The 4sσ level of PN²¹⁺ at R = 0.6 bohr

An electron in ℝ³ has H = −½Δ − 15/r_A − 7/r_B in atomic units, with A and B fixed 0.6 apart. In ξ = (r_A+r_B)/0.6 and η = (r_B−r_A)/0.6, 4sσ has axial angular momentum m = 0, 3 nodes in ξ and no node in η. We enclose the 4sσ eigenvalue E.

Bounds are rounded outwards (lower ones down, upper ones up). Gaps and percentages come from the printed numbers, unless stated otherwise.

At R = 0 the level is the 4s state of charge 22, at −121/8. At large R, 4sσ becomes A's n = 4 parabolic state with n₁ = 3, n₂ = 0, at −225/32.

With E = −(50/9)p², 2r_Ar_B(H−E) splits into
X = −∂(ξ²−1)∂ + p²(ξ²−1) − 13.2ξ on ξ > 1 and Y = −∂(1−η²)∂ + p²(1−η²) − 4.8η on |η| < 1.
Let α be X's fourth eigenvalue, and β Y's lowest. Both grow with p, and they cancel at the p of 4sσ. So any p and λ with α ≥ λ ≥ −β prove E ≥ −(50/9)p², and the reverse inequalities prove the reverse.

For a lower bound take p = 1.43 and λ = 1.5, and put ν = 13.2/2p = 60/13 and x = 2.86(ξ−1). Expand in Laguerre functions, f = e^(−x/2) Σ cₖLₖ(x). X is the diagonal 5.72(k+1/2) − ν(ν−1) − 13.2, plus D†D with D = x d/dx + x/2 − 47/13. D†D is a sum of squares that link neighbouring k. Dropping the squares that reach k ≥ 5 can only lower X − 1.5. It leaves a diagonal tail ≥ 0.0736 and this form, exact in the proof and rounded here:
−28.53c₀² − 22.81c₁² − 17.09c₂² − 11.37c₃² − 5.646c₄² + (3.615c₀ + c₁)² + (2.615c₁ + 2c₂)² + (1.615c₂ + 3c₃)² + (0.6154c₃ + 4c₄)².
Gaussian elimination, here and below on the exact form, gives the pivots −15.5 (c₀), −14.1 (c₁), −8.54 (c₂), 0.763 (c₃), 2.41 (c₄). Each negative one counts an eigenvalue under λ, and with 3 negative pivots, α ≥ 1.5.

On series Σ (2l+1)uₗPₗ(η) of Legendre polynomials, Y + 1.5 has the form Σ [(2l+1)(l²+l−3.3)uₗ² + 4.8(l+1)(uₗ−uₗ₊₁)² + 2.0449(l+1)(l+2)(uₗ−uₗ₊₂)²/(2l+3)]. Dropping the squares that reach l ≥ 4 leaves a tail ≥ 16.7 and this symmetric 4×4 band matrix:
l | diagonal | to l+1 | to l+2 | pivot
0 | 2.863 | −4.8 | −1.363 | 2.86
1 | 12.95 | −9.6 | −2.454 | 4.91
2 | 38.86 | −14.4 | – | 9.43
3 | 77.75 | – | – | 32.6
With no negative pivot, β ≥ −1.5 and E ≥ −(50/9)(1.43)² ≥ −11.37.

For an upper bound keep every square, but set the coefficients with k ≥ 5 or l ≥ 4 to zero, which can only raise α and β. At p = 1.415, λ = 1.3 and ν = 1320/283, X − 1.3 gives
−28.76c₀² − 23.10c₁² − 17.44c₂² − 11.78c₃² − 6.121c₄² + (3.664c₀ + c₁)² + (2.664c₁ + 2c₂)² + (1.664c₂ + 3c₃)² + (0.6643c₃ + 4c₄)² + (−0.3357c₄)²,
with pivots −15.3 (c₀), −14.1 (c₁), −8.66 (c₂), 0.538 (c₃), −3.13 (c₄), so α < 1.3. Y + 1.3 gives Σ [(2l+1)(l²+l−3.5)uₗ² + 4.8(l+1)(uₗ−uₗ₊₁)² + 2.002225(l+1)(l+2)(uₗ−uₗ₊₂)²/(2l+3)], which is about −9.3 at (u₀, u₁, u₂, u₃) = (16, 8, 3, 1). So β < −1.3 and E < −11.12.

Keeping N Laguerre and L Legendre terms, and tuning p, gives these bounds on E. The spreads are the distances between the two bounds on α, and on β, at the true p.
N | L | α spread | β spread | lower | upper | gap/(−E) | time
0 | 0 | – | – | −20.1 | none | – | 6 ms
5 | 2 | 0.2 | 3 | −12.4 | −10.9 | 13% | 7 ms
5 | 4 | 0.2 | 0.08 | −11.313 | −11.215 | 0.87% | 7 ms
6 | 6 | 0.0004 | 0.0001 | −11.22026 | −11.21998 | 0.0025% | 5 ms
8 | 8 | 6×10⁻⁶ | 5×10⁻⁸ | −11.2201533 | −11.2201502 | 2.8×10⁻⁵% | 7 ms
10 | 8 | 2×10⁻⁷ | 5×10⁻⁸ | −11.22015242 | −11.22015230 | 1.1×10⁻⁶% | 7 ms
The first row, with no squares, solves 14p + 6.6/p − 43.56/p² = 18. With long cuts but one whole group of squares omitted, the bound is −17.1 without D†D (52% too low), −12.4 without 4.8(1−η) (11% too low) and −11.69 without p²(1−η²) (4.2% too low).

Uncertified, the eigenfunctions of X and Y for 4sσ have ⟨ξ⟩ = 2.806, ⟨ξ²⟩ = 11.47, ⟨η⟩ = 0.726 and ⟨η²⟩ = 0.596. So ⟨1/r_A⟩ = (10/3)(2.806 + 0.726)/(11.47 − 0.596) = 1.08, ⟨1/r_B⟩ = (10/3)(2.806 − 0.726)/(11.47 − 0.596) = 0.638. Their unrounded values give ⟨−½Δ⟩ = 9.48 and, by the virial theorem, dE/dR = 2.9.

Changing the number of η nodes from 0, cuts that reach a gap of 0.01% before rounding give:
level | ξ, η nodes | p | N | L | E
4sσ | 3, 0 | 1.4 | 6 | 6 | [−11.221, −11.219]
5pσ | 3, 1 | 1.3 | 6 | 6 | [−8.8055, −8.8050]
6dσ | 3, 2 | 1.2 | 7 | 7 | [−7.3989, −7.3988]
7fσ | 3, 3 | 0.99 | 10 | 7 | [−5.4495, −5.4491]
8gσ | 3, 4 | 0.84 | 14 | 8 | [−3.9028, −3.9027]